The best order of 6 unequal line charges in a linear harmonic trap

6 classical particles move on the x axis: 5 of kind A (charge q = 1, trap energy 0.5x²) and 1 of kind B (charge q = 9, trap energy 4.5x²). A pair at distance r adds −qq′ ln r. Find the order in the ground state, and enclose its energy E₀.

Bounds, including the cost of other orders, are rounded outwards (lower ones down, upper ones up), and the closest rival's energy down and its slack up. Percentages come from the printed bounds.

Clusters first. Write each trap energy as kx²/2. The k total 14, so Lagrange's identity bounds the trap energy below by Σ_pairs kk′r²/28, and each pair can be minimized alone.
pair | number | energy | best r | minimum
AA | 10 | (1/28)r² − ln r | 3.742 | −0.8195
AB | 5 | (9/28)r² − 9 ln r | 3.742 | −7.3758
So E₀ ≥ −45.08. The sum of a triple's three such pair energies has the minimum (certified as below) AAA −2.112 (×10), ABA −14.871 (×10). Each pair lies in 4 triples, and dividing the total by 4 gives E₀ ≥ −42.46. The 15 clusters of 4, divided by 6, give −39.93. The 6 clusters of 5, divided by 4, give −38.22.

In a fixed order each pair energy is convex in x′ − x, so it lies above its tangent at trial positions, a constant force qq′/r. The particles then decouple. With G the net force on one from the others, minimizing kx²/2 − Gx gives E ≥ E_trial − Σ (kx − G)²/(2k) for that whole order. Take AAABAA at −4, −3.1, −2.2, 0.3, 2.9, 3.9. For each later particle, a row gives the distance, the pair energy and the force on that particle.
A₁ | 0.9, 0.1054, 1.111 | 1.8, −0.5878, 0.556 | 4.3, −13.1275, 2.093 | 6.9, −1.9315, 0.145 | 7.9, −2.0669, 0.127
A₂ | 0.9, 0.1054, 1.111 | 3.4, −11.014, 2.647 | 6, −1.7918, 0.167 | 7, −1.9459, 0.143
A₃ | 2.5, −8.2466, 3.6 | 5.1, −1.6292, 0.196 | 6.1, −1.8083, 0.164
B₄ | 2.6, −8.5996, 3.462 | 3.6, −11.5284, 2.5
A₅ | 1, 0, 1
particle | G | kx | slack
A₁ | −4.032 | −4 | 0.00051
A₂ | −2.957 | −3.1 | 0.010
A₃ | −2.293 | −2.2 | 0.0043
B₄ | 2.378 | 2.7 | 0.0058
A₅ | 2.97 | 2.9 | 0.0025
A₆ | 3.934 | 3.9 | 0.00058
The rows' pair energies sum to −17.6083 − 14.6463 − 11.6841 − 20.128, and the trap adds 27.4400. The minimum for AAABAA is therefore in [−36.651, −36.626].

trial for AAABAA | lower | upper | gap/(Σ_pairs qq′)
equal spacing 1.6 from −4.4, matched to the equilibrium | −49 | −32 | 31%
equilibrium rounded to 0.1 | −36.651 | −36.626 | 0.045%
equilibrium rounded to 0.01 | −36.63446 | −36.63372 | 0.0013%
equilibrium rounded to 0.001 | −36.6339333 | −36.6339287 | 8.4×10⁻⁶%
Here Σ_pairs qq′ = 55. Measured from the final upper bound, the cluster bounds leave 15%, 11%, 6.0% and 2.9%.

The closest rival, AAAABA, taken at −4.1, −3.2, −2.4, −1.6, 0.8, 3.7, has the unbalanced forces 0.036, 0.041, 0.012, −0.064, 0.346, 0.029, so it can't go below its energy less its slack, −36.127 − 0.011 = −36.138. Certifying all 3 orders (up to reflection) at their equilibria, in interval arithmetic, took under 0.01 s.
rank | order | spacings | E, at least
1 | AAABAA | 0.93, 0.86, 2.50, 2.64, 1.00 | −36.6339305
2 | AAAABA | 0.90, 0.79, 0.79, 2.43, 2.90 | −36.134
3 | AAAAAB | 0.88, 0.77, 0.73, 0.75, 2.39 | −35.03
The first equilibrium's energy is at most −36.6339304. So −36.6339305 ≤ E₀ ≤ −36.6339304, and the ground state is AAABAA. Any inequivalent order costs at least 0.49 more, about 0.89% of Σ_pairs qq′.